# A lower bound for every wave function made of electron pairs in fixed orbitals: 10 electrons in 8 orbitals of diazomethane with the three bonds at C each 16° out of plane

Diazomethane (CH₂N₂, SMILES C=[N+]=[N-], with its heavy atoms numbered from the left), with the three bonds at C each 16° out of plane. Its heavy atoms lie in the xy plane. Bond lengths in Å: C–N2 1.25; N2–N3 1.13; C–H4, C–H5 1.07. We keep 10 electrons in 8 localized RHF/cc-pVDZ orbitals, and freeze the other 12. Filled in the mean field: 1 = sp(N3), 2 = σ(C–H4), 3 = σ(C–H5), 4 = πz(N2–N3), 5 = π(C–N2). Empty: 6 = πz*(N2–N3), 7 = σ*(C–H4), 8 = σ*(C–H5). Only h_pp and the Coulomb and exchange integrals are kept, as no others matter below.

H = Σ h_pq E_pq + ½ Σ (pq|rs) (E_pq E_rs − δ_qr E_ps), where E_pq = a†_p↑ a_q↑ + a†_p↓ a_q↓. It is defined by these rounded integrals, in units of 5 millihartree, with h_pq = h_qp and (pq|rs) = (qp|rs) = (rs|pq). Any others are zero.
h11 = −706, h22 = −772, h33 = −772, h44 = −762, h55 = −741, h66 = −681, h77 = −589, h88 = −589
(11|11) = 154, (11|22) = 36, (11|33) = 36, (11|44) = 89, (11|55) = 47, (11|66) = 111, (11|77) = 34, (11|88) = 34, (22|22) = 138, (22|33) = 80, (22|44) = 53, (22|55) = 83, (22|66) = 51, (22|77) = 127, (22|88) = 82, (33|33) = 138, (33|44) = 53, (33|55) = 83, (33|66) = 51, (33|77) = 82, (33|88) = 127, (44|44) = 116, (44|55) = 71, (44|66) = 112, (44|77) = 51, (44|88) = 51, (55|55) = 99, (55|66) = 66, (55|77) = 83, (55|88) = 83, (66|66) = 120, (66|77) = 49, (66|88) = 49, (77|77) = 128, (77|88) = 84, (88|88) = 128
(14|14) = 6, (15|15) = 1, (16|16) = 15, (23|23) = 3, (24|24) = 1, (25|25) = 5, (26|26) = 2, (27|27) = 30, (28|28) = 4, (34|34) = 1, (35|35) = 5, (36|36) = 2, (37|37) = 4, (38|38) = 30, (45|45) = 1, (46|46) = 33, (47|47) = 1, (48|48) = 1, (56|56) = 1, (57|57) = 4, (58|58) = 4, (67|67) = 1, (68|68) = 1, (78|78) = 4

Proved bounds are rounded outwards, the gaps between them come from the printed numbers, and a number after “at most” is rounded up. Means, estimates and other approximate numbers below are rounded one at a time, so a list of them can miss its exact total in the last digit, and one that shows as zero may just be small.

Let E be the lowest energy of 10 electrons among states in which each of these orbitals is either empty or doubly occupied (seniority zero). They include perfect pairing, the antisymmetrized geminal power and pair coupled cluster in these orbitals, so a lower bound on E limits the expectation value of H in any of those wave functions.

## Pairs as hard-core bosons

Let b_p = a_p↓ a_p↑ and N_p = b_p†b_p, which is 0 or 1. The b of different orbitals commute, and b_p b_p† = 1 − N_p. On these states
H = Σ_p (2 h_pp + (pp|pp)) N_p + Σ_{p<q} (4 (pp|qq) − 2 K_pq) N_p N_q + Σ_{p<q} K_pq (b_p†b_q + b_q†b_p),
with K_pq = (pq|pq). Count departures from the mean-field state Φ by x_i = 1 − N_i for its filled orbitals and x_a = N_a for its empty ones. Then the first two sums are
D = −4383 + 440 x1 + 416 x2 + 416 x3 + 362 x4 + 271 x5 + 216 x6 + 380 x7 + 380 x8 + 144 x1x2 + 144 x1x3 + 344 x1x4 + 186 x1x5 − 414 x1x6 − 136 x1x7 − 136 x1x8 + 314 x2x3 + 210 x2x4 + 322 x2x5 − 200 x2x6 − 448 x2x7 − 320 x2x8 + 210 x3x4 + 322 x3x5 − 200 x3x6 − 320 x3x7 − 448 x3x8 + 282 x4x5 − 382 x4x6 − 202 x4x7 − 202 x4x8 − 262 x5x6 − 324 x5x7 − 324 x5x8 + 194 x6x7 + 194 x6x8 + 328 x7x8

## A trial state

Moving a pair from i to a raises D by some Δ. If that were the only excitation, it would have the amplitude −t, with t = K/(Δ/2 + √(Δ²/4 + K²)), and would lower the energy by K t. These are the main ones. Of the 13 excitations with a nonzero K, we keep only the ten with the largest t.

| i → a | K | Δ | t | K t |
| --- | --- | --- | --- | --- |
| 1 → 6 | 15 | 242 | 0.062 | 0.93 |
| 2 → 6 | 2 | 432 | 0.005 | 0.01 |
| 2 → 7 | 30 | 348 | 0.0856 | 2.57 |
| 2 → 8 | 4 | 476 | 0.008 | 0.03 |
| 3 → 6 | 2 | 432 | 0.005 | 0.01 |
| 3 → 7 | 4 | 476 | 0.008 | 0.03 |
| 3 → 8 | 30 | 348 | 0.0856 | 2.57 |
| 4 → 6 | 33 | 196 | 0.164 | 5.41 |
| 5 → 7 | 4 | 327 | 0.012 | 0.05 |
| 5 → 8 | 4 | 327 | 0.012 | 0.05 |

Tuning the amplitudes numerically for the lowest energy gives
ψ = exp(−0.06 b6†b1 − 0.09 b7†b2 − 0.01 b8†b2 − 0.01 b7†b3 − 0.09 b8†b3 − 0.16 b6†b4 − 0.01 b7†b5 − 0.01 b8†b5) Φ.
Summing exactly over its 30 configurations gives ⟨x⟩ ≈ (0.003, 0.008, 0.008, 0.025, 0.000, 0.028, 0.008, 0.008). D has the mean −4371.52 and the hops −22.88, both rounded up, so E ≤ −4394.40.

## A nearly linear bound on D

The squares will need a positive multiple of each x, so first get rid of most of D's products. They are large, but they are nearly those of the square of the total charge. With y_i = −x_i and y_a = x_a, the sum Σ y is zero, so we may subtract (Σ λ_p y_p)(Σ y). That takes λ_p + λ_q from the coefficient of each y_p y_q, and λ_p from that of x_p, as x² = x. If every y_p y_q had the same coefficient, taking each λ to be half of it would remove them all. In general we tune the λ numerically for the best final bound, together with the bounds on the products that remain. That tuning allows the square of any combination of the b, or of the b†, and not only the simpler squares in the next section. Tuning the λ, with general squares and nothing rounded, reaches a lower bound of about −4394.63 (computed, not proved). With
λ = (−19, 163, 163, 47, 167, 37, 157, 157),
D = −4383 + 459 x1 + 253 x2 + 253 x3 + 315 x4 + 104 x5 + 179 x6 + 223 x7 + 223 x8 + 316 x1x4 + 38 x1x5 − 396 x1x6 + 2 x1x7 + 2 x1x8 − 12 x2x3 − 8 x2x5 − 128 x2x7 − 8 x3x5 − 128 x3x8 + 68 x4x5 − 298 x4x6 + 2 x4x7 + 2 x4x8 − 58 x5x6 + 14 x7x8
Keep each positive product k_ia x_i x_a whose filled and empty orbitals are joined by a hop, and drop the other positive products. Bound each negative one by its own x, using x_p (1 − x_q) ≥ 0:
−396 x1x6 ≥ −396 x1, −12 x2x3 ≥ −6 x2 − 6 x3, −8 x2x5 ≥ −8 x5, −128 x2x7 ≥ −128 x2, −8 x3x5 ≥ −8 x5, −128 x3x8 ≥ −128 x3, −298 x4x6 ≥ −298 x4, −58 x5x6 ≥ −58 x5
That leaves
D ≥ −4383 + 63 x1 + 119 x2 + 119 x3 + 17 x4 + 30 x5 + 179 x6 + 223 x7 + 223 x8 + 2 x4x7 + 2 x4x8

## Squares that vanish to first order

To first order in its amplitudes, a state like ψ is annihilated by B_i = b_i† + Σ_a t_ia b_a† and by B_a = b_a + Σ_i t_ia b_i. Subtract Σ z_p B_p†B_p from H. Subtract the square of b_i†b_a + t_ia too, with the weight k_ia, which uses up a kept product and costs k_ia t_ia². That removes the hop between i and a exactly if t_ia = K_ia/(z_i + z_a + k_ia). The squares of the B also contain z_p x_p + r_p (1 − x_p), where r_p = Σ_q z_q t_pq², which we round up, and the r are what lowers the bound. A hop c between two filled or two empty orbitals becomes a square when |c| (x_p + x_q) is added, so that is taken from the x too. The z should be as large as all this allows. Subtracting μ Σ y trades the filled orbitals' coefficients against the empty ones'. The numerically tuned value μ = 84 leaves room for
z = (141.3, 195.7, 195.7, 96.2, 102.6, 96.7, 136.2, 136.2)
B1 = b1† + (15/238) b6†
B2 = b2† + (2/292.4) b6† + (30/331.9) b7† + (4/331.9) b8†
B3 = b3† + (2/292.4) b6† + (4/331.9) b7† + (30/331.9) b8†
B4 = b4† + (33/192.9) b6† + (1/234.4) b7† + (1/234.4) b8†
B5 = b5† + (1/199.3) b6† + (4/238.8) b7† + (4/238.8) b8†
B6 = b6 + (15/238) b1 + (2/292.4) b2 + (2/292.4) b3 + (33/192.9) b4 + (1/199.3) b5
B7 = b7 + (30/331.9) b2 + (4/331.9) b3 + (1/234.4) b4 + (4/238.8) b5
B8 = b8 + (4/331.9) b2 + (30/331.9) b3 + (1/234.4) b4 + (4/238.8) b5

The squares' cross terms also change the hops between two filled or two empty orbitals, to c = K_pq − Σ_s z_s t_ps t_qs. The table below adds up their unrounded sizes for each orbital, and rounds up. The c are about
−0.04 for 1–2, −0.04 for 1–3, 4.96 for 1–4, 0.97 for 1–5, 2.70 for 2–3, 0.83 for 2–4, 4.76 for 2–5, 0.83 for 3–4, 4.76 for 3–5, 0.90 for 4–5, 0.78 for 6–7, 0.78 for 6–8, 3.54 for 7–8

| orbital | coefficient of x, with μ | z | r | sizes of its leftover hops | what is left |
| --- | --- | --- | --- | --- | --- |
| 1 | 147 | 141.3 | 0.385 | 6.02 | 0.065 |
| 2 | 203 | 195.7 | 1.138 | 8.34 | 0.098 |
| 3 | 203 | 195.7 | 1.138 | 8.34 | 0.098 |
| 4 | 101 | 96.2 | 2.835 | 7.51 | 0.125 |
| 5 | 114 | 102.6 | 0.079 | 11.4 | 0.079 |
| 6 | 95 | 96.7 | 3.398 | 1.57 | 0.128 |
| 7 | 139 | 136.2 | 1.658 | 4.33 | 0.128 |
| 8 | 139 | 136.2 | 1.658 | 4.33 | 0.128 |

No leftover is negative. The terms k t² add up to at most 0.001. Hence E ≥ −4383 − 0.385 − 1.138 − 1.138 − 2.835 − 0.079 − 3.398 − 1.658 − 1.658 − 0.001 = −4395.29.

The lower bound is at most 0.89 below the upper bound. Evaluating each nonnegative part in ψ shows where that slack lies.

| part | slack |
| --- | --- |
| the squares for the filled orbitals | 0.05 |
| the squares for the empty orbitals | 0.08 |
| the squares for the leftover hops | 0.60 |
| the squares of the b_i†b_a + t | 0.00 |
| the products that were dropped or bounded | 0.14 |
| the leftover terms in x, and rounding | 0.02 |

## Putting the other hops to work

A hop K between two filled or two empty orbitals was paid for by the plain square of b_p + b_q or its adjoint, which doesn't vanish on ψ. Use the square of B_p + B_q instead. It pays for part of the main hops as well, and should win back up to about K Σ_s (t_ps + t_qs)².

| hop | K | estimated gain |
| --- | --- | --- |
| 1–4 | 6 | 0.33 |
| 1–5 | 1 | 0.01 |
| 2–3 | 3 | 0.06 |
| 2–4 | 1 | 0.04 |
| 2–5 | 5 | 0.06 |
| 3–4 | 1 | 0.04 |
| 3–5 | 5 | 0.06 |
| 4–5 | 1 | 0.03 |
| 6–7 | 1 | 0.05 |
| 6–8 | 1 | 0.05 |
| 7–8 | 4 | 0.09 |

Do this for 1–4, 2–3, 2–4, 2–5, 3–4, 3–5, 4–5, 6–7, 6–8 and 7–8, and skip any hop whose estimate is under 5% of the largest. So subtract Σ Z_pq B_p†B_q, where the matrix Z has z on its diagonal and these K off it, and is positive definite. The amplitudes must now solve Σ_j Z_ij t_ja + Σ_b t_ib Z_ba + k_ia t_ia = K_ia, and r_p = Σ t_pq Z_qs t_sp. With μ = 81, take
z = (142.2, 200.4, 200.4, 99.3, 109.5, 100.8, 142.9, 142.9)
B1 = b1† + 0.0577 b6† − 0.0003 b7† − 0.0003 b8†
B2 = b2† + 0.0057 b6† + 0.087 b7† + 0.0097 b8†
B3 = b3† + 0.0057 b6† + 0.0097 b7† + 0.087 b8†
B4 = b4† + 0.1631 b6† + 0.0029 b7† + 0.0029 b8†
B5 = b5† + 0.0036 b6† + 0.0137 b7† + 0.0137 b8†
B6 = b6 + 0.0577 b1 + 0.0057 b2 + 0.0057 b3 + 0.1631 b4 + 0.0036 b5
B7 = b7 − 0.0003 b1 + 0.087 b2 + 0.0097 b3 + 0.0029 b4 + 0.0137 b5
B8 = b8 − 0.0003 b1 + 0.0097 b2 + 0.087 b3 + 0.0029 b4 + 0.0137 b5

The squares' cross terms also change the hops between two filled or two empty orbitals, to c = K_pq − Z_pq − Σ t_ps Z_su t_uq. The table below adds up their unrounded sizes for each orbital, and rounds up. The c are about
−0.03 for 1–2, −0.03 for 1–3, −0.95 for 1–4, 0.98 for 1–5, −0.28 for 2–3, −0.15 for 2–4, −0.20 for 2–5, −0.15 for 3–4, −0.20 for 3–5, −0.08 for 4–5, −0.18 for 6–7, −0.18 for 6–8, −0.40 for 7–8

| orbital | coefficient of x, with μ | z | r | sizes of its leftover hops | what is left |
| --- | --- | --- | --- | --- | --- |
| 1 | 144 | 142.2 | 0.336 | 2 | 0.136 |
| 2 | 200 | 200.4 | 1.107 | 0.66 | 0.047 |
| 3 | 200 | 200.4 | 1.107 | 0.66 | 0.047 |
| 4 | 98 | 99.3 | 2.686 | 1.33 | 0.056 |
| 5 | 111 | 109.5 | 0.057 | 1.45 | 0.107 |
| 6 | 98 | 100.8 | 3.248 | 0.37 | 0.078 |
| 7 | 142 | 142.9 | 1.577 | 0.58 | 0.097 |
| 8 | 142 | 142.9 | 1.577 | 0.58 | 0.097 |

No leftover is negative. Rounding the amplitudes leaves hops between filled and empty orbitals whose sizes add up to at most 0.135. The terms k t² add up to at most 0.001. Hence E ≥ −4383 − 0.336 − 1.107 − 1.107 − 2.686 − 0.057 − 3.248 − 1.577 − 1.577 − 0.135 − 0.001 = −4394.831.

The lower bound is at most 0.44 below the upper bound. Evaluating each nonnegative part in ψ shows where that slack lies.

| part | slack |
| --- | --- |
| the squares for the filled orbitals | 0.03 |
| the squares for the empty orbitals | 0.06 |
| the squares for the leftover hops | 0.05 |
| the squares of the b_i†b_a + t | 0.00 |
| the products that were dropped or bounded | 0.14 |
| the leftover terms in x, and rounding | 0.15 |
| rounding of the total and of the rows above | 0.01 |

## Testing a natural-orbital functional

Piris's functional PNOF7 prescribes the means of x_p x_q and b_p†b_q directly, without a wave function. Pair the orbitals as 2–7, 3–8 and 4–6, and let φ_p = √(⟨x_p⟩(1 − ⟨x_p⟩)). The two orbitals of a pair are excited together, with ⟨b_i†b_a⟩ = −φ_i. Orbitals of different pairs are excited independently, and yet have ⟨b_p†b_q⟩ = −φ_p φ_q. With ⟨x⟩ = 0.008, 0.008 and 0.027 for the pairs, which is near its minimum, and 0 for any other orbital, its energy is about −4394.05. That is above the proved bound, so this test doesn't rule these means out.

## Result

So, rounding outwards, −4394.84 ≤ E ≤ −4394.40 is proved for this Hamiltonian. The window is 0.44 wide (about 2.2 millihartree), against the 11.4 by which the upper bound lies below the mean-field determinant. Diagonalizing in floating point gives E ≈ −4394.45, which isn't part of the proof.

# The same method for 10 electrons in 8 orbitals of diazomethane with the three bonds at C each 32° out of plane

Diazomethane (CH₂N₂, SMILES C=[N+]=[N-], with its heavy atoms numbered from the left), with the three bonds at C each 32° out of plane. Bond lengths in Å: N2–N3 1.13; C–H4, C–H5 1.07. We keep 10 electrons in 8 localized RHF/cc-pVDZ orbitals, and freeze the other 12. Filled in the mean field: 1 = sp(N3), 2 = σ(C–H4), 3 = σ(C–H5), 4 = π(N2–N3), 5 = sp(C). Empty: 6 = π*(N2–N3), 7 = σ*(C–H4), 8 = σ*(C–H5). Only h_pp and the Coulomb and exchange integrals are kept, as no others matter below.

H = Σ h_pq E_pq + ½ Σ (pq|rs) (E_pq E_rs − δ_qr E_ps), where E_pq = a†_p↑ a_q↑ + a†_p↓ a_q↓. It is defined by these rounded integrals, in units of 5 millihartree, with h_pq = h_qp and (pq|rs) = (qp|rs) = (rs|pq). Any others are zero.
h11 = −722, h22 = −782, h33 = −782, h44 = −764, h55 = −720, h66 = −689, h77 = −602, h88 = −602
(11|11) = 154, (11|22) = 39, (11|33) = 39, (11|44) = 92, (11|55) = 43, (11|66) = 105, (11|77) = 36, (11|88) = 36, (22|22) = 133, (22|33) = 83, (22|44) = 56, (22|55) = 83, (22|66) = 58, (22|77) = 124, (22|88) = 84, (33|33) = 133, (33|44) = 56, (33|55) = 83, (33|66) = 58, (33|77) = 84, (33|88) = 124, (44|44) = 115, (44|55) = 60, (44|66) = 112, (44|77) = 53, (44|88) = 53, (55|55) = 107, (55|66) = 61, (55|77) = 86, (55|88) = 86, (66|66) = 116, (66|77) = 54, (66|88) = 54, (77|77) = 125, (77|88) = 85, (88|88) = 125
(12|12) = 1, (13|13) = 1, (14|14) = 7, (15|15) = 1, (16|16) = 14, (23|23) = 4, (24|24) = 2, (25|25) = 5, (26|26) = 4, (27|27) = 29, (28|28) = 3, (34|34) = 2, (35|35) = 5, (36|36) = 4, (37|37) = 3, (38|38) = 29, (45|45) = 1, (46|46) = 33, (56|56) = 1, (57|57) = 6, (58|58) = 6, (67|67) = 1, (68|68) = 1, (78|78) = 4

Let E be the lowest energy of 10 electrons among states in which each of these orbitals is either empty or doubly occupied (seniority zero).

## Pairs as hard-core bosons

On these states
H = Σ_p (2 h_pp + (pp|pp)) N_p + Σ_{p<q} (4 (pp|qq) − 2 K_pq) N_p N_q + Σ_{p<q} K_pq (b_p†b_q + b_q†b_p),
with K_pq = (pq|pq). Count departures from the mean-field state Φ by x_i = 1 − N_i for its filled orbitals and x_a = N_a for its empty ones. Then the first two sums are
D = −4420 + 458 x1 + 411 x2 + 411 x3 + 381 x4 + 281 x5 + 202 x6 + 377 x7 + 377 x8 + 154 x1x2 + 154 x1x3 + 354 x1x4 + 170 x1x5 − 392 x1x6 − 144 x1x7 − 144 x1x8 + 324 x2x3 + 220 x2x4 + 322 x2x5 − 224 x2x6 − 438 x2x7 − 330 x2x8 + 220 x3x4 + 322 x3x5 − 224 x3x6 − 330 x3x7 − 438 x3x8 + 238 x4x5 − 382 x4x6 − 212 x4x7 − 212 x4x8 − 242 x5x6 − 332 x5x7 − 332 x5x8 + 214 x6x7 + 214 x6x8 + 332 x7x8

## A trial state

Of the eleven excitations with a nonzero K, we keep only the ten with the largest t.

| i → a | K | Δ | t | K t |
| --- | --- | --- | --- | --- |
| 1 → 6 | 14 | 268 | 0.052 | 0.73 |
| 2 → 6 | 4 | 389 | 0.010 | 0.04 |
| 2 → 7 | 29 | 350 | 0.0823 | 2.39 |
| 2 → 8 | 3 | 458 | 0.007 | 0.02 |
| 3 → 6 | 4 | 389 | 0.010 | 0.04 |
| 3 → 7 | 3 | 458 | 0.007 | 0.02 |
| 3 → 8 | 29 | 350 | 0.0823 | 2.39 |
| 4 → 6 | 33 | 201 | 0.160 | 5.28 |
| 5 → 7 | 6 | 326 | 0.018 | 0.11 |
| 5 → 8 | 6 | 326 | 0.018 | 0.11 |

Tuning the amplitudes numerically for the lowest energy gives
ψ = exp(−0.05 b6†b1 − 0.01 b6†b2 − 0.08 b7†b2 − 0.01 b6†b3 − 0.08 b8†b3 − 0.16 b6†b4 − 0.02 b7†b5 − 0.02 b8†b5) Φ.
Summing exactly over its 33 configurations gives ⟨x⟩ ≈ (0.002, 0.006, 0.006, 0.025, 0.001, 0.028, 0.007, 0.007). D has the mean −4409.56 and the hops −21.31, both rounded up, so E ≤ −4430.87.

## A nearly linear bound on D

With y_i = −x_i and y_a = x_a, the sum Σ y is zero, so we may subtract (Σ λ_p y_p)(Σ y). Tuning the λ, with general squares and nothing rounded, reaches a lower bound of about −4431.14 (computed, not proved). With
λ = (−15, 169, 169, 51, 171, 55, 161, 161),
D = −4420 + 473 x1 + 242 x2 + 242 x3 + 330 x4 + 110 x5 + 147 x6 + 216 x7 + 216 x8 + 318 x1x4 + 14 x1x5 − 352 x1x6 + 2 x1x7 + 2 x1x8 − 14 x2x3 − 18 x2x5 − 108 x2x7 − 18 x3x5 − 108 x3x8 + 16 x4x5 − 276 x4x6 − 16 x5x6 − 2 x6x7 − 2 x6x8 + 10 x7x8
Drop the positive products. Bound each negative one by its own x, using x_p (1 − x_q) ≥ 0:
−352 x1x6 ≥ −352 x1, −14 x2x3 ≥ −7 x2 − 7 x3, −18 x2x5 ≥ −18 x5, −108 x2x7 ≥ −108 x2, −18 x3x5 ≥ −18 x5, −108 x3x8 ≥ −108 x3, −276 x4x6 ≥ −276 x4, −16 x5x6 ≥ −16 x5, −2 x6x7 ≥ −2 x7, −2 x6x8 ≥ −2 x8
That leaves
D ≥ −4420 + 121 x1 + 127 x2 + 127 x3 + 54 x4 + 58 x5 + 147 x6 + 214 x7 + 214 x8

## Squares that vanish to first order

Subtract Σ z_p B_p†B_p from H. That removes the hop between i and a exactly if t_ia = K_ia/(z_i + z_a). The numerically tuned value μ = 51 leaves room for
z = (163.3, 168.2, 168.2, 97.2, 97.9, 97.8, 159.9, 159.9)
B1 = b1† + (14/261.1) b6†
B2 = b2† + (4/266) b6† + (29/328.1) b7† + (3/328.1) b8†
B3 = b3† + (4/266) b6† + (3/328.1) b7† + (29/328.1) b8†
B4 = b4† + (33/195) b6†
B5 = b5† + (1/195.7) b6† + (6/257.8) b7† + (6/257.8) b8†
B6 = b6 + (14/261.1) b1 + (4/266) b2 + (4/266) b3 + (33/195) b4 + (1/195.7) b5
B7 = b7 + (29/328.1) b2 + (3/328.1) b3 + (6/257.8) b5
B8 = b8 + (3/328.1) b2 + (29/328.1) b3 + (6/257.8) b5

The squares' cross terms also change the hops between two filled or two empty orbitals, to c = K_pq − Σ_s z_s t_ps t_qs. The table below adds up their unrounded sizes for each orbital, and rounds up. The c are about
0.92 for 1–2, 0.92 for 1–3, 6.11 for 1–4, 0.97 for 1–5, 3.72 for 2–3, 1.75 for 2–4, 4.63 for 2–5, 1.75 for 3–4, 4.63 for 3–5, 0.92 for 4–5, 0.74 for 6–7, 0.74 for 6–8, 3.68 for 7–8

| orbital | coefficient of x, with μ | z | r | sizes of its leftover hops | what is left |
| --- | --- | --- | --- | --- | --- |
| 1 | 172 | 163.3 | 0.282 | 8.93 | 0.052 |
| 2 | 178 | 168.2 | 1.285 | 11.03 | 0.055 |
| 3 | 178 | 168.2 | 1.285 | 11.03 | 0.055 |
| 4 | 105 | 97.2 | 2.801 | 10.54 | 0.061 |
| 5 | 109 | 97.9 | 0.176 | 11.15 | 0.126 |
| 6 | 96 | 97.8 | 3.332 | 1.49 | 0.042 |
| 7 | 163 | 159.9 | 1.382 | 4.42 | 0.062 |
| 8 | 163 | 159.9 | 1.382 | 4.42 | 0.062 |

No leftover is negative. Hence E ≥ −4420 − 0.282 − 1.285 − 1.285 − 2.801 − 0.176 − 3.332 − 1.382 − 1.382 = −4431.925.

The lower bound is at most 1.06 below the upper bound.

| part | slack |
| --- | --- |
| the squares for the filled orbitals | 0.08 |
| the squares for the empty orbitals | 0.10 |
| the squares for the leftover hops | 0.68 |
| the products that were dropped or bounded | 0.18 |
| the leftover terms in x, and rounding | 0.01 |
| rounding of the total and of the rows above | 0.01 |

## Putting the other hops to work

A hop K between two filled or two empty orbitals was paid for by the plain square of b_p + b_q or its adjoint, which doesn't vanish on ψ. Use the square of B_p + B_q instead.

| hop | K | estimated gain |
| --- | --- | --- |
| 1–2 | 1 | 0.01 |
| 1–3 | 1 | 0.01 |
| 1–4 | 7 | 0.35 |
| 1–5 | 1 | 0.00 |
| 2–3 | 4 | 0.08 |
| 2–4 | 2 | 0.08 |
| 2–5 | 5 | 0.07 |
| 3–4 | 2 | 0.08 |
| 3–5 | 5 | 0.07 |
| 4–5 | 1 | 0.03 |
| 6–7 | 1 | 0.04 |
| 6–8 | 1 | 0.04 |
| 7–8 | 4 | 0.08 |

Do this for 1–4, 2–3, 2–4, 2–5, 3–4, 3–5, 4–5, 6–7, 6–8 and 7–8, and skip any hop whose estimate is under 5% of the largest. So subtract Σ Z_pq B_p†B_q, where the matrix Z has z on its diagonal and these K off it, and is positive definite. The amplitudes must now solve Σ_j Z_ij t_ja + Σ_b t_ib Z_ba = K_ia, and r_p = Σ t_pq Z_qs t_sp. With μ = 47, take
z = (164.5, 173.5, 173.5, 102.3, 103.4, 102.6, 167.7, 167.7)
B1 = b1† + 0.0482 b6† − 0.0001 b7† − 0.0001 b8†
B2 = b2† + 0.0128 b6† + 0.0845 b7† + 0.0065 b8†
B3 = b3† + 0.0128 b6† + 0.0065 b7† + 0.0845 b8†
B4 = b4† + 0.1592 b6† − 0.0013 b7† − 0.0013 b8†
B5 = b5† + 0.0033 b6† + 0.0201 b7† + 0.0201 b8†
B6 = b6 + 0.0482 b1 + 0.0128 b2 + 0.0128 b3 + 0.1592 b4 + 0.0033 b5
B7 = b7 − 0.0001 b1 + 0.0845 b2 + 0.0065 b3 − 0.0013 b4 + 0.0201 b5
B8 = b8 − 0.0001 b1 + 0.0065 b2 + 0.0845 b3 − 0.0013 b4 + 0.0201 b5

The squares' cross terms also change the hops between two filled or two empty orbitals, to c = K_pq − Z_pq − Σ t_ps Z_su t_uq. The table below adds up their unrounded sizes for each orbital, and rounds up. The c are about
0.93 for 1–2, 0.93 for 1–3, −0.79 for 1–4, 0.98 for 1–5, −0.23 for 2–3, −0.20 for 2–4, −0.32 for 2–5, −0.20 for 3–4, −0.32 for 3–5, −0.05 for 4–5, −0.23 for 6–7, −0.23 for 6–8, −0.28 for 7–8

| orbital | coefficient of x, with μ | z | r | sizes of its leftover hops | what is left |
| --- | --- | --- | --- | --- | --- |
| 1 | 168 | 164.5 | 0.239 | 3.64 | 0.099 |
| 2 | 174 | 173.5 | 1.229 | 1.69 | 0.039 |
| 3 | 174 | 173.5 | 1.229 | 1.69 | 0.039 |
| 4 | 101 | 102.3 | 2.601 | 1.25 | 0.051 |
| 5 | 105 | 103.4 | 0.141 | 1.68 | 0.061 |
| 6 | 100 | 102.6 | 3.16 | 0.46 | 0.1 |
| 7 | 167 | 167.7 | 1.311 | 0.51 | 0.101 |
| 8 | 167 | 167.7 | 1.311 | 0.51 | 0.101 |

No leftover is negative. Rounding the amplitudes leaves hops between filled and empty orbitals whose sizes add up to at most 0.119. Hence E ≥ −4420 − 0.239 − 1.229 − 1.229 − 2.601 − 0.141 − 3.16 − 1.311 − 1.311 − 0.119 = −4431.34.

The lower bound is at most 0.47 below the upper bound.

| part | slack |
| --- | --- |
| the squares for the filled orbitals | 0.03 |
| the squares for the empty orbitals | 0.06 |
| the squares for the leftover hops | 0.07 |
| the products that were dropped or bounded | 0.18 |
| the leftover terms in x, and rounding | 0.13 |

## Testing a natural-orbital functional

Piris's functional PNOF7 prescribes the means of x_p x_q and b_p†b_q directly, without a wave function. Pair the orbitals as 2–7, 3–8 and 4–6, and let φ_p = √(⟨x_p⟩(1 − ⟨x_p⟩)). With ⟨x⟩ = 0.008, 0.008 and 0.027 for the pairs, which is near its minimum, and 0 for any other orbital, its energy is about −4430.63. That is above the proved bound, so this test doesn't rule these means out.

## Result

So −4431.34 ≤ E ≤ −4430.87 is proved for this Hamiltonian. The window is 0.47 wide (about 2.4 millihartree), against the 10.87 by which the upper bound lies below the mean-field determinant. Diagonalizing in floating point gives E ≈ −4430.92, which isn't part of the proof.

# The same method for 10 electrons in 8 orbitals of diazomethane with the three bonds at C each 40° out of plane

Diazomethane (CH₂N₂, SMILES C=[N+]=[N-], with its heavy atoms numbered from the left), with the three bonds at C each 40° out of plane. Bond lengths in Å: N2–N3 1.13; C–H4, C–H5 1.07. We keep 10 electrons in 8 localized RHF/cc-pVDZ orbitals, and freeze the other 12. Filled in the mean field: 1 = sp(N3), 2 = σ(C–H4), 3 = σ(C–H5), 4 = π(N2–N3), 5 = sp(C). Empty: 6 = π*(N2–N3), 7 = σ*(C–H4), 8 = σ*(C–H5). Only h_pp and the Coulomb and exchange integrals are kept, as no others matter below.

H = Σ h_pq E_pq + ½ Σ (pq|rs) (E_pq E_rs − δ_qr E_ps), where E_pq = a†_p↑ a_q↑ + a†_p↓ a_q↓. It is defined by these rounded integrals, in units of 5 millihartree, with h_pq = h_qp and (pq|rs) = (qp|rs) = (rs|pq). Any others are zero.
h11 = −731, h22 = −792, h33 = −792, h44 = −770, h55 = −715, h66 = −697, h77 = −614, h88 = −614
(11|11) = 154, (11|22) = 42, (11|33) = 42, (11|44) = 94, (11|55) = 41, (11|66) = 101, (11|77) = 38, (11|88) = 38, (22|22) = 129, (22|33) = 85, (22|44) = 59, (22|55) = 83, (22|66) = 64, (22|77) = 121, (22|88) = 85, (33|33) = 129, (33|44) = 59, (33|55) = 83, (33|66) = 64, (33|77) = 85, (33|88) = 121, (44|44) = 115, (44|55) = 56, (44|66) = 111, (44|77) = 54, (44|88) = 54, (55|55) = 111, (55|66) = 61, (55|77) = 87, (55|88) = 87, (66|66) = 113, (66|77) = 59, (66|88) = 59, (77|77) = 124, (77|88) = 86, (88|88) = 124
(12|12) = 1, (13|13) = 1, (14|14) = 8, (15|15) = 1, (16|16) = 13, (23|23) = 4, (24|24) = 2, (25|25) = 6, (26|26) = 6, (27|27) = 29, (28|28) = 3, (34|34) = 2, (35|35) = 6, (36|36) = 6, (37|37) = 3, (38|38) = 29, (46|46) = 32, (56|56) = 2, (57|57) = 7, (58|58) = 7, (67|67) = 2, (68|68) = 2, (78|78) = 4

Let E be the lowest energy of 10 electrons among states in which each of these orbitals is either empty or doubly occupied (seniority zero).

## Pairs as hard-core bosons

On these states
H = Σ_p (2 h_pp + (pp|pp)) N_p + Σ_{p<q} (4 (pp|qq) − 2 K_pq) N_p N_q + Σ_{p<q} K_pq (b_p†b_q + b_q†b_p),
with K_pq = (pq|pq). Count departures from the mean-field state Φ by x_i = 1 − N_i for its filled orbitals and x_a = N_a for its empty ones. Then the first two sums are
D = −4448 + 454 x1 + 405 x2 + 405 x3 + 377 x4 + 293 x5 + 205 x6 + 358 x7 + 358 x8 + 166 x1x2 + 166 x1x3 + 360 x1x4 + 162 x1x5 − 378 x1x6 − 152 x1x7 − 152 x1x8 + 332 x2x3 + 232 x2x4 + 320 x2x5 − 244 x2x6 − 426 x2x7 − 334 x2x8 + 232 x3x4 + 320 x3x5 − 244 x3x6 − 334 x3x7 − 426 x3x8 + 224 x4x5 − 380 x4x6 − 216 x4x7 − 216 x4x8 − 240 x5x6 − 334 x5x7 − 334 x5x8 + 232 x6x7 + 232 x6x8 + 336 x7x8

## A trial state

Of the eleven excitations with a nonzero K, we keep only the ten with the largest t.

| i → a | K | Δ | t | K t |
| --- | --- | --- | --- | --- |
| 1 → 6 | 13 | 281 | 0.046 | 0.60 |
| 2 → 6 | 6 | 366 | 0.016 | 0.10 |
| 2 → 7 | 29 | 337 | 0.0854 | 2.48 |
| 2 → 8 | 3 | 429 | 0.007 | 0.02 |
| 3 → 6 | 6 | 366 | 0.016 | 0.10 |
| 3 → 8 | 29 | 337 | 0.0854 | 2.48 |
| 4 → 6 | 32 | 202 | 0.1546 | 4.95 |
| 5 → 6 | 2 | 258 | 0.008 | 0.02 |
| 5 → 7 | 7 | 317 | 0.022 | 0.15 |
| 5 → 8 | 7 | 317 | 0.022 | 0.15 |

Tuning the amplitudes numerically for the lowest energy gives
ψ = exp(−0.04 b6†b1 − 0.01 b6†b2 − 0.08 b7†b2 − 0.01 b8†b2 − 0.01 b6†b3 − 0.08 b8†b3 − 0.15 b6†b4 − 0.01 b6†b5 − 0.02 b7†b5 − 0.02 b8†b5) Φ.
Summing exactly over its 37 configurations gives ⟨x⟩ ≈ (0.002, 0.007, 0.006, 0.022, 0.001, 0.024, 0.007, 0.007). D has the mean −4438.448 and the hops −20.316, both rounded up, so E ≤ −4458.76.

## A nearly linear bound on D

With y_i = −x_i and y_a = x_a, the sum Σ y is zero, so we may subtract (Σ λ_p y_p)(Σ y). Tuning the λ, with general squares and nothing rounded, reaches a lower bound of about −4459.07 (computed, not proved). With
λ = (−7, 173, 173, 58, 166, 71, 161, 161),
D = −4448 + 461 x1 + 232 x2 + 232 x3 + 319 x4 + 127 x5 + 134 x6 + 197 x7 + 197 x8 + 309 x1x4 + 3 x1x5 − 314 x1x6 + 2 x1x7 + 2 x1x8 − 14 x2x3 + x2x4 − 19 x2x5 − 92 x2x7 + x3x4 − 19 x3x5 − 92 x3x8 − 251 x4x6 + 3 x4x7 + 3 x4x8 − 3 x5x6 − 7 x5x7 − 7 x5x8 + 14 x7x8
Drop the positive products. Bound each negative one by its own x, using x_p (1 − x_q) ≥ 0:
−314 x1x6 ≥ −314 x1, −14 x2x3 ≥ −7 x2 − 7 x3, −19 x2x5 ≥ −19 x5, −92 x2x7 ≥ −92 x2, −19 x3x5 ≥ −19 x5, −92 x3x8 ≥ −92 x3, −251 x4x6 ≥ −251 x4, −3 x5x6 ≥ −3 x5, −7 x5x7 ≥ −7 x5, −7 x5x8 ≥ −7 x5
That leaves
D ≥ −4448 + 147 x1 + 133 x2 + 133 x3 + 68 x4 + 72 x5 + 134 x6 + 197 x7 + 197 x8

## Squares that vanish to first order

Subtract Σ z_p B_p†B_p from H. That removes the hop between i and a exactly if t_ia = K_ia/(z_i + z_a). The numerically tuned value μ = 37 leaves room for
z = (174.2, 159.6, 159.6, 96.9, 97, 96.9, 156.1, 156.1)
B1 = b1† + (13/271.1) b6†
B2 = b2† + (6/256.5) b6† + (29/315.7) b7† + (3/315.7) b8†
B3 = b3† + (6/256.5) b6† + (3/315.7) b7† + (29/315.7) b8†
B4 = b4† + (32/193.8) b6†
B5 = b5† + (2/193.9) b6† + (7/253.1) b7† + (7/253.1) b8†
B6 = b6 + (13/271.1) b1 + (6/256.5) b2 + (6/256.5) b3 + (32/193.8) b4 + (2/193.9) b5
B7 = b7 + (29/315.7) b2 + (3/315.7) b3 + (7/253.1) b5
B8 = b8 + (3/315.7) b2 + (29/315.7) b3 + (7/253.1) b5

The squares' cross terms also change the hops between two filled or two empty orbitals, to c = K_pq − Σ_s z_s t_ps t_qs. The table below adds up their unrounded sizes for each orbital, and rounds up. The c are about
0.89 for 1–2, 0.89 for 1–3, 7.23 for 1–4, 0.95 for 1–5, 3.67 for 2–3, 1.63 for 2–4, 5.54 for 2–5, 1.63 for 3–4, 5.54 for 3–5, −0.17 for 4–5, 1.59 for 6–7, 1.59 for 6–8, 3.65 for 7–8

| orbital | coefficient of x, with μ | z | r | sizes of its leftover hops | what is left |
| --- | --- | --- | --- | --- | --- |
| 1 | 184 | 174.2 | 0.223 | 9.97 | 0.053 |
| 2 | 170 | 159.6 | 1.385 | 11.74 | 0.045 |
| 3 | 170 | 159.6 | 1.385 | 11.74 | 0.045 |
| 4 | 105 | 96.9 | 2.642 | 10.65 | 0.092 |
| 5 | 109 | 97 | 0.25 | 12.2 | 0.05 |
| 6 | 97 | 96.9 | 3.228 | 3.19 | 0.138 |
| 7 | 160 | 156.1 | 1.436 | 5.25 | 0.086 |
| 8 | 160 | 156.1 | 1.436 | 5.25 | 0.086 |

No leftover is negative. Hence E ≥ −4448 − 0.223 − 1.385 − 1.385 − 2.642 − 0.25 − 3.228 − 1.436 − 1.436 = −4459.985.

The lower bound is at most 1.23 below the upper bound.

| part | slack |
| --- | --- |
| the squares for the filled orbitals | 0.16 |
| the squares for the empty orbitals | 0.17 |
| the squares for the leftover hops | 0.72 |
| the products that were dropped or bounded | 0.16 |
| the leftover terms in x, and rounding | 0.01 |
| rounding of the total and of the rows above | 0.01 |

## Putting the other hops to work

A hop K between two filled or two empty orbitals was paid for by the plain square of b_p + b_q or its adjoint, which doesn't vanish on ψ. Use the square of B_p + B_q instead.

| hop | K | estimated gain |
| --- | --- | --- |
| 1–2 | 1 | 0.01 |
| 1–3 | 1 | 0.01 |
| 1–4 | 8 | 0.36 |
| 1–5 | 1 | 0.00 |
| 2–3 | 4 | 0.09 |
| 2–4 | 2 | 0.09 |
| 2–5 | 6 | 0.10 |
| 3–4 | 2 | 0.09 |
| 3–5 | 6 | 0.10 |
| 6–7 | 2 | 0.09 |
| 6–8 | 2 | 0.09 |
| 7–8 | 4 | 0.09 |

Do this for 1–4, 2–3, 2–4, 2–5, 3–4, 3–5, 6–7, 6–8 and 7–8, and skip any hop whose estimate is under 5% of the largest. So subtract Σ Z_pq B_p†B_q, where the matrix Z has z on its diagonal and these K off it, and is positive definite. The amplitudes must now solve Σ_j Z_ij t_ja + Σ_b t_ib Z_ba = K_ia, and r_p = Σ t_pq Z_qs t_sp. With μ = 33, take
z = (176.6, 165.3, 165.3, 101.9, 103.2, 103.2, 164.6, 164.6)
B1 = b1† + 0.0421 b6† − 0.0002 b7† − 0.0002 b8†
B2 = b2† + 0.02 b6† + 0.0872 b7† + 0.0064 b8†
B3 = b3† + 0.02 b6† + 0.0064 b7† + 0.0872 b8†
B4 = b4† + 0.154 b6† − 0.0018 b7† − 0.0018 b8†
B5 = b5† + 0.0081 b6† + 0.0236 b7† + 0.0236 b8†
B6 = b6 + 0.0421 b1 + 0.02 b2 + 0.02 b3 + 0.154 b4 + 0.0081 b5
B7 = b7 − 0.0002 b1 + 0.0872 b2 + 0.0064 b3 − 0.0018 b4 + 0.0236 b5
B8 = b8 − 0.0002 b1 + 0.0064 b2 + 0.0872 b3 − 0.0018 b4 + 0.0236 b5

The squares' cross terms also change the hops between two filled or two empty orbitals, to c = K_pq − Z_pq − Σ t_ps Z_su t_uq. The table below adds up their unrounded sizes for each orbital, and rounds up. The c are about
0.91 for 1–2, 0.91 for 1–3, −0.67 for 1–4, 0.96 for 1–5, −0.26 for 2–3, −0.32 for 2–4, −0.39 for 2–5, −0.32 for 3–4, −0.39 for 3–5, −0.13 for 4–5, −0.34 for 6–7, −0.34 for 6–8, −0.30 for 7–8

| orbital | coefficient of x, with μ | z | r | sizes of its leftover hops | what is left |
| --- | --- | --- | --- | --- | --- |
| 1 | 180 | 176.6 | 0.183 | 3.45 | 0.133 |
| 2 | 166 | 165.3 | 1.312 | 1.89 | 0.122 |
| 3 | 166 | 165.3 | 1.312 | 1.89 | 0.122 |
| 4 | 101 | 101.9 | 2.447 | 1.44 | 0.107 |
| 5 | 105 | 103.2 | 0.197 | 1.88 | 0.117 |
| 6 | 101 | 103.2 | 3.005 | 0.69 | 0.115 |
| 7 | 164 | 164.6 | 1.352 | 0.65 | 0.102 |
| 8 | 164 | 164.6 | 1.352 | 0.65 | 0.102 |

No leftover is negative. Rounding the amplitudes leaves hops between filled and empty orbitals whose sizes add up to at most 0.098. Hence E ≥ −4448 − 0.183 − 1.312 − 1.312 − 2.447 − 0.197 − 3.005 − 1.352 − 1.352 − 0.098 = −4459.258.

The lower bound is at most 0.50 below the upper bound.

| part | slack |
| --- | --- |
| the squares for the filled orbitals | 0.07 |
| the squares for the empty orbitals | 0.08 |
| the squares for the leftover hops | 0.07 |
| the products that were dropped or bounded | 0.16 |
| the leftover terms in x, and rounding | 0.11 |
| rounding of the total and of the rows above | 0.01 |

## Testing a natural-orbital functional

Piris's functional PNOF7 prescribes the means of x_p x_q and b_p†b_q directly, without a wave function. Pair the orbitals as 2–7, 3–8 and 4–6, and let φ_p = √(⟨x_p⟩(1 − ⟨x_p⟩)). With ⟨x⟩ = 0.009, 0.009 and 0.026 for the pairs, which is near its minimum, and 0 for any other orbital, its energy is about −4458.67. That is above the proved bound, so this test doesn't rule these means out.

## Result

So, rounding outwards, −4459.26 ≤ E ≤ −4458.76 is proved for this Hamiltonian. The window is 0.50 wide (about 2.5 millihartree), against the 10.76 by which the upper bound lies below the mean-field determinant. Diagonalizing in floating point gives E ≈ −4458.82, which isn't part of the proof.